Kerr modes with hopping on an infinite ladder with crossed diagonals

The a are boson annihilation operators, with no limit on the numbers n = a†a. H is the sum of h over all shifts of the site numbers by multiples of 2. Enclose the ground-state energy per cell, e₀, for
  (a) h = −2a₁†a₁ − 2a₂†a₂ + 2a₁†²a₁² + a₂†²a₂² − (6a₂†a₁ + 2a₃†a₁ + 3a₄†a₁ + 4a₁² + 2a₃†a₂ + 6a₄†a₂ + 8a₂² + h.c.)
  (b) h = −4a₁†a₁ − 4a₂†a₂ + 3a₁†²a₁² + 3a₂†²a₂² − (2a₂†a₁ + 3a₃†a₁ + 2a₄†a₁ + 2a₁² + 2a₃†a₂ + 3a₄†a₂ + 2a₂² + h.c.)
  (c) h = −8a₁†a₁ − 8a₂†a₂ + 3a₁†²a₁² + 3a₂†²a₂² − (2a₂†a₁ + a₃†a₁ + a₄†a₁ + 4a₁² + a₃†a₂ + a₄†a₂ + 4a₂² + h.c.)
  (d) h = 6a₁†a₁ + 6a₂†a₂ + 3a₁†²a₁² + 3a₂†²a₂² − (6a₂†a₁ + 2a₃†a₁ + 6a₄†a₁ + 12a₁² + 6a₃†a₂ + 2a₄†a₂ + 12a₂² + h.c.)

Bounds are rounded outwards (lower ones down, upper ones up). Percentages come from the rounded numbers as printed.

(a) With |A|² = A†A, put each term that changes the n's into a square:
  3|2a₁ − a₂|² = 12a₁†a₁ + 3a₂†a₂ − (6a₂†a₁ + h.c.)
  2|a₁ − a₃|² = 2a₁†a₁ + 2a₃†a₃ − (2a₃†a₁ + h.c.)
  (3/2)|2a₁ − a₄|² = 6a₁†a₁ + (3/2)a₄†a₄ − (3a₄†a₁ + h.c.)
  |a₂ − 2a₃|² = a₂†a₂ + 4a₃†a₃ − (2a₃†a₂ + h.c.)
  6|a₂ − a₄|² = 6a₂†a₂ + 6a₄†a₄ − (6a₄†a₂ + h.c.)
  (4/9)|−9 + a₁²|² = 36 + (4/9)a₁†²a₁² − (4a₁² + h.c.)
  (2/3)|−12 + a₂²|² = 96 + (2/3)a₂†²a₂² − (8a₂² + h.c.)
Since a†²a² = n(n − 1), what is left, up to shifts, is −132 and a function of each whole number n:
  (14/9)n₁(n₁ − 1) − 28n₁ ≥ −140, at n₁ = 9
  (1/3)n₂(n₂ − 1) − (39/2)n₂ ≥ −295, at n₂ = 30
The squares are nonnegative, so adding all this gives e₀ ≥ −567.

For an upper bound, take coherent states with α = (3, 4.5) in every cell, which replace each a and a† by its α. Then ⟨h⟩ = −2·9 − 2·20.25 + 2·81 + 410.0625 − 12·13.5 − 4·9 − 6·13.5 − 8·9 − 4·13.5 − 12·20.25 − 16·20.25 = −458.4375.

Hence −567 ≤ e₀ ≤ −458.4375, a gap of 24% of the trial energy's depth below the vacuum (at 0).

(b) Take
  2|a₁ − a₂|² = 2a₁†a₁ + 2a₂†a₂ − (2a₂†a₁ + h.c.)
  3|a₁ − a₃|² = 3a₁†a₁ + 3a₃†a₃ − (3a₃†a₁ + h.c.)
  2|a₁ − a₄|² = 2a₁†a₁ + 2a₄†a₄ − (2a₄†a₁ + h.c.)
  2|a₂ − a₃|² = 2a₂†a₂ + 2a₃†a₃ − (2a₃†a₂ + h.c.)
  3|a₂ − a₄|² = 3a₂†a₂ + 3a₄†a₄ − (3a₄†a₂ + h.c.)
  (2/3)|−3 + a₁²|² = 6 + (2/3)a₁†²a₁² − (2a₁² + h.c.)
  (2/3)|−3 + a₂²|² = 6 + (2/3)a₂†²a₂² − (2a₂² + h.c.)
What is left, up to shifts, is −12 and
  (7/3)n₁(n₁ − 1) − 16n₁ ≥ −36, at n₁ = 4
  (7/3)n₂(n₂ − 1) − 16n₂ ≥ −36, at n₂ = 4
So e₀ ≥ −84.

For an upper bound, take coherent states with α = (1.8, 1.8) in every cell. Then ⟨h⟩ = −4·3.24 − 4·3.24 + 3·10.4976 + 3·10.4976 − 4·3.24 − 6·3.24 − 4·3.24 − 4·3.24 − 4·3.24 − 6·3.24 − 4·3.24 = −66.6144.

Hence −84 ≤ e₀ ≤ −66.6144, a gap of 26% of the trial energy's depth below the vacuum (at 0).

(c) Take
  2|a₁ − a₂|² = 2a₁†a₁ + 2a₂†a₂ − (2a₂†a₁ + h.c.)
  |a₁ − a₃|² = a₁†a₁ + a₃†a₃ − (a₃†a₁ + h.c.)
  |a₁ − a₄|² = a₁†a₁ + a₄†a₄ − (a₄†a₁ + h.c.)
  |a₂ − a₃|² = a₂†a₂ + a₃†a₃ − (a₃†a₂ + h.c.)
  |a₂ − a₄|² = a₂†a₂ + a₄†a₄ − (a₄†a₂ + h.c.)
  (2/7)|−7 + 2a₁²|² = 14 + (8/7)a₁†²a₁² − (4a₁² + h.c.)
  (2/7)|−7 + 2a₂²|² = 14 + (8/7)a₂†²a₂² − (4a₂² + h.c.)
What is left, up to shifts, is −28 and
  (13/7)n₁(n₁ − 1) − 14n₁ ≥ −236/7, at n₁ = 4
  (13/7)n₂(n₂ − 1) − 14n₂ ≥ −236/7, at n₂ = 4
So e₀ ≥ −668/7 ≥ −95.4286.

For an upper bound, take coherent states with α = (2, 2) in every cell. Then ⟨h⟩ = −8·4 − 8·4 + 3·16 + 3·16 − 4·4 − 2·4 − 2·4 − 8·4 − 2·4 − 2·4 − 8·4 = −80.

Hence −95.4286 ≤ e₀ ≤ −80, a gap of 19% of the trial energy's depth below the vacuum (at 0).

(d) Take
  6|a₁ − a₂|² = 6a₁†a₁ + 6a₂†a₂ − (6a₂†a₁ + h.c.)
  2|a₁ − a₃|² = 2a₁†a₁ + 2a₃†a₃ − (2a₃†a₁ + h.c.)
  6|a₁ − a₄|² = 6a₁†a₁ + 6a₄†a₄ − (6a₄†a₁ + h.c.)
  6|a₂ − a₃|² = 6a₂†a₂ + 6a₃†a₃ − (6a₃†a₂ + h.c.)
  2|a₂ − a₄|² = 2a₂†a₂ + 2a₄†a₄ − (2a₄†a₂ + h.c.)
  (12/7)|−7 + a₁²|² = 84 + (12/7)a₁†²a₁² − (12a₁² + h.c.)
  (12/7)|−7 + a₂²|² = 84 + (12/7)a₂†²a₂² − (12a₂² + h.c.)
What is left, up to shifts, is −168 and
  (9/7)n₁(n₁ − 1) − 16n₁ ≥ −58, at n₁ = 7
  (9/7)n₂(n₂ − 1) − 16n₂ ≥ −58, at n₂ = 7
So e₀ ≥ −284.

For an upper bound, take coherent states with α = (2.5, 2.5) in every cell. Then ⟨h⟩ = 6·6.25 + 6·6.25 + 3·39.0625 + 3·39.0625 − 12·6.25 − 4·6.25 − 12·6.25 − 24·6.25 − 12·6.25 − 4·6.25 − 24·6.25 = −265.625.

Hence −284 ≤ e₀ ≤ −265.625, a gap of 6.9% of the trial energy's depth below the vacuum (at 0).